A lower bound from overlapping impurity models for a 10-site piece of the triangular lattice in the Hubbard model

The sites, with one orbital each, lie on a triangular grid:

 1   2   3
   4   5   6   7
         8   9  10

The 17 nearest-neighbour bonds are 1–2–3, 4–5–6–7, 8–9–10, 1–4, 2–4, 2–5, 3–5, 3–6, 5–8, 6–8, 6–9, 7–9 and 7–10. The Hamiltonian is H = −t Σ hᵢⱼ + U Σ nᵢ↑nᵢ↓, where hᵢⱼ = Σσ (c†ᵢσ cⱼσ + h.c.) hops along a bond. Here t = 1 and U = 2, so energies are in units of t.

We bound E₀, the lowest energy of this finite lattice model with 10 electrons, by writing H as small impurity models plus free electrons.

Bounds are rounded outwards (lower ones down, upper ones up). Gaps and their percentages come from the printed numbers.

The one-electron levels are −3.712, −2.553, −1.166, −0.320, 0.435, 0.644, 1.292, 1.346, 1.942 and 2.092, so 10 free electrons close a shell below a gap of 0.209. The best determinant found, with Sᶻ = 1, gives −9.622 and a Lanczos vector of spin 1 over 63,504 determinants gives E₀ ≤ −10.090. The difference, 0.468, serves as the correlation energy.

Let P be the spin-summed density matrix of free electrons at a temperature τ. For τ = 1, the best of seven tried for single sites, the chemical potential is 0.23 and the occupations, each rounded from its full value, are 1.96, 1.88, 1.60, 1.27, 0.90, 0.80, 0.51, 0.49, 0.31 and 0.27. In P, site i is tied to just one other orbital, its bath fᵢ ∝ Σ Pᵢⱼcⱼ over j ≠ i. Since 2n↑n↓ = (n − 1)² + (n − 1), we take from H, for each site, the two-orbital piece (nᵢ − 1)² − vΣσ(c†ᵢσfᵢσ + h.c.) + a(nᵢ − 1) + b(Σσ f†ᵢσfᵢσ − 1), with fᵢ normalized. What remains has no interaction, and the lowest energies of all the parts add up to a lower bound, although the fᵢ overlap. A piece's lowest energy is taken over all electron numbers. Below, fᵢ is row i of 100P, rounded and without its smallest entries, for the first of the equivalent sites; v, a and b are tuned; and the slack is the piece's mean in the symmetry-averaged trial state less its bound.

sites | fᵢ ∝ | v | a | b | energy ≥ | slack
1, 10 | 37c₄ + 35c₂ − 6c₃ − 6c₅ − 4c₆ − 2c₈ + 2c₉ | 0.44 | −0.53 | −0.32 | −0.5196 | 0.120
2, 9 | 35c₁ + 33c₃ + 33c₄ + 29c₅ − 6c₈ − 5c₆ − 3c₉ − 2c₇ + 2c₁₀ | 0.6 | −0.24 | −0.59 | −0.8211 | 0.086
3, 8 | 33c₂ + 32c₆ + 31c₅ − 8c₄ − 7c₈ − 6c₁ − 6c₉ − 2c₇ − 2c₁₀ | 0.53 | −0.53 | −0.43 | −0.6753 | 0.088
4, 7 | 37c₁ + 33c₂ + 31c₅ − 8c₃ − 6c₆ − 2c₈ − 2c₉ | 0.53 | −0.37 | −0.45 | −0.6732 | 0.109
5, 6 | 32c₈ + 31c₃ + 31c₄ + 29c₂ + 29c₆ − 6c₁ − 6c₇ − 5c₉ − 4c₁₀ | 0.61 | −0.34 | −0.58 | −0.8298 | 0.133

The 10 pieces add up to at least −7.038. H's one-body matrix less theirs has eigenvalues e = −0.325, 0.442, 0.681, 0.710, 0.713, 0.716, 1.129, 1.134, 1.733 and 1.827, and the remainder is Σ e(n − 1) over those orbitals. With 10 electrons Σ e(n − 1) is at least −4.318, so E₀ ≥ −4.318 − 7.038 = −11.356. The 10 pieces' slacks add up to 1.072, which is 85% of the 1.266 between this and the upper bound. The pieces take so much hopping that the gap at the Fermi level shrinks from 0.209 to almost nothing in the remainder.

With P unrounded, τ sets how far the baths reach. A piece can also be a bond with its baths (orthogonalized to it and each other), any one-body terms and tuned shares of U. Each bound is found and verified in about 0.1 s for sites and 0.9 s for bonds, and gaps are shares of the correlation energy.

τ | neighbours' share of Σ Pᵢⱼ², i ≠ j | E₀ ≥ from 10 sites | gap | E₀ ≥ from 17 bonds | gap
0.1 | 78% | −11.789 | 363% | −10.843 | 161%
0.2 | 81% | −11.637 | 331% | −10.866 | 166%
0.3 | 84% | −11.565 | 315% | −10.855 | 163%
0.5 | 89% | −11.432 | 287% | −10.840 | 160%
0.7 | 93% | −11.382 | 276% | −10.823 | 157%
1 | 97% | −11.338 | 267% | −10.803 | 152%
2 | 99.6% | −11.349 | 269% | −10.837 | 160%

Without baths, the bounds and gaps are −14.292 (898%) for sites, −13.677 (766%) for bonds, −12.214 (454%) for triples and −11.309 (260%) for connected sets of four. At best, −10.803 ≤ E₀ ≤ −10.090. At other U, the best of those temperatures give:

U | best determinant | E₀ ≤ | τ | E₀ ≥ from sites | gap | τ | E₀ ≥ from bonds | gap
0.5 | −13.3314 | −13.3673 | 0.1 | −13.6663 | 833% | 0.1 | −13.4923 | 348%
1 | −12.041 | −12.181 | 1 | −12.875 | 496% | 0.1 | −12.498 | 226%
4 | −5.727 | −6.964 | 2 | −9.145 | 176% | 1 | −8.203 | 100%
8 | −3.137 | −3.970 | 2 | −6.572 | 312% | 2 | −5.206 | 148%